A waveguide of width 4 with three bulges

x | 0 | 1 | 2 | 3 | 4 | 8 | 14 | 16 | 20
ceiling | 4 | 4 | 3 | 6 | 4 | 3 | 6 | 4 | 2
floor | 0 | −1 | −1 | −1 | 0 | −2 | −2 | −3 | −2

Two hard walls run straight between these heights, and level beyond them. Bound the eigenvalues λₙ of −∇² below the continuum.

Bounds are rounded outwards (lower ones down, upper ones up), and all levels with the potential V are rounded down. Gaps and percentages come from the printed numbers, and those over 300% keep two significant digits.

The continuum's edge is π²/16 = 0.6168503. A cross-section of width w costs at least V = π²/w², so the lowest level of −f″ + Vf is a lower bound. Trial states f(x) times the local transverse ground state instead see W = V + (π²(a² + ab + b²)/3 + (a − b)²/4)/w², where a and b are the floor's and ceiling's slopes. So every level of −f″ + Wf is an upper bound (Born–Huang).

x | w | a, b | Ww²
0 to 1 | 4 to 5 | −1, 0 | 4π²/3 + 1/4 = 13.41
1 to 2 | 5 to 4 | 0, −1 | 4π²/3 + 1/4 = 13.41
2 to 3 | 4 to 7 | 0, 3 | 4π² + 9/4 = 41.73
3 to 4 | 7 to 4 | 1, −2 | 2π² + 9/4 = 21.99
4 to 8 | 4 to 5 | −1/2, −1/4 | 55π²/48 + 1/64 = 11.32
8 to 14 | 5 to 8 | 0, 1/2 | 13π²/12 + 1/16 = 10.75
14 to 16 | 8 to 7 | −1/2, −1 | 19π²/12 + 1/16 = 15.69
16 to 20 | 7 to 4 | 1/4, −1/2 | 17π²/16 + 9/64 = 10.63

At the energy edge − κ², the solution that decays on the left starts with f′/f = κ. By Sturm, a level lies lower exactly if f has a node or ends with f′/f < −κ. In unit steps, integrate with each step's least V at κ = 0.62, and with its largest W at κ = 0.54. The integration carries unrounded values.

to x | w there | least V | f′/f | largest W | f′/f
1 | 5 | 0.395 | 0.487 | 0.838 | 0.670
2 | 4 | 0.395 | 0.439 | 0.838 | 0.705
3 | 7 | 0.201 | 0.282 | 2.608 | 1.458
4 | 4 | 0.201 | 0.195 | 1.374 | 1.071
5 | 17/4 | 0.546 | 0.408 | 0.708 | 0.723
6 | 9/2 | 0.487 | 0.467 | 0.627 | 0.602
7 | 19/4 | 0.437 | 0.459 | 0.559 | 0.525
8 | 5 | 0.395 | 0.427 | 0.502 | 0.463
9 | 11/2 | 0.326 | 0.366 | 0.430 | 0.390
10 | 6 | 0.274 | 0.299 | 0.356 | 0.303
11 | 13/2 | 0.234 | 0.231 | 0.299 | 0.211
12 | 7 | 0.201 | 0.162 | 0.255 | 0.114
13 | 15/2 | 0.175 | 0.089 | 0.219 | 0.004
14 | 8 | 0.154 | 0.008 | 0.191 | −0.136
15 | 15/2 | 0.154 | −0.072 | 0.279 | −0.212
16 | 7 | 0.175 | −0.140 | 0.320 | −0.275
17 | 25/4 | 0.201 | −0.200 | 0.272 | −0.458
18 | 11/2 | 0.253 | −0.224 | 0.351 | −0.792
19 | 19/4 | 0.326 | −0.170 | 0.471 | −2.666
20 | 4 | 0.437 | 0.027 | 0.664 | node

The first ends above −0.62 with no node, so no level is below 0.2324. The second has a node, so λ₁ ≤ 0.3253. These and finer steps give these levels, where with V only the first is a bound:

step | levels with V | with W
1 | 0.2402, 0.3915, 0.4435, 0.5777 | 0.3203, 0.5026
1/4 | 0.2516, 0.4177, 0.4974, 0.6000 | 0.3029, 0.4761
1/32 | 0.2553, 0.4249, 0.5169, 0.60691 | 0.2984, 0.4689, 0.6168473

Cutting off a lead 1.5 widths down with a Robin wall of coefficient κ leaves a tail that costs at least its threshold minus κ². So λₙ is at least the smaller of that and the cut region's n-th level, which finite elements bound by Lehmann–Goerisch. The same functions, with tails that decay at the rate κ, give upper bounds. Binding is the edge minus the upper bound.

n | κ | lower | upper | binding/edge | gap/binding
1 | 0.5809 | 0.279248 | 0.279249 | 54.7% | 0.00030%
2 | 0.4071 | 0.451046 | 0.451049 | 26.9% | 0.0018%
3 | 0.1797 | 0.58436 | 0.58453 | 5.24% | 0.53%

Neumann cuts at x = 0 and 20 leave level 4 at or above 0.6374, so exactly three levels lie below the edge. Of the binding energies of the first three, in steps of 1/32, V gives 107%, 116% and 310%, and W gives 94%, 89% and 0.009%. The stepped V also has one spurious level.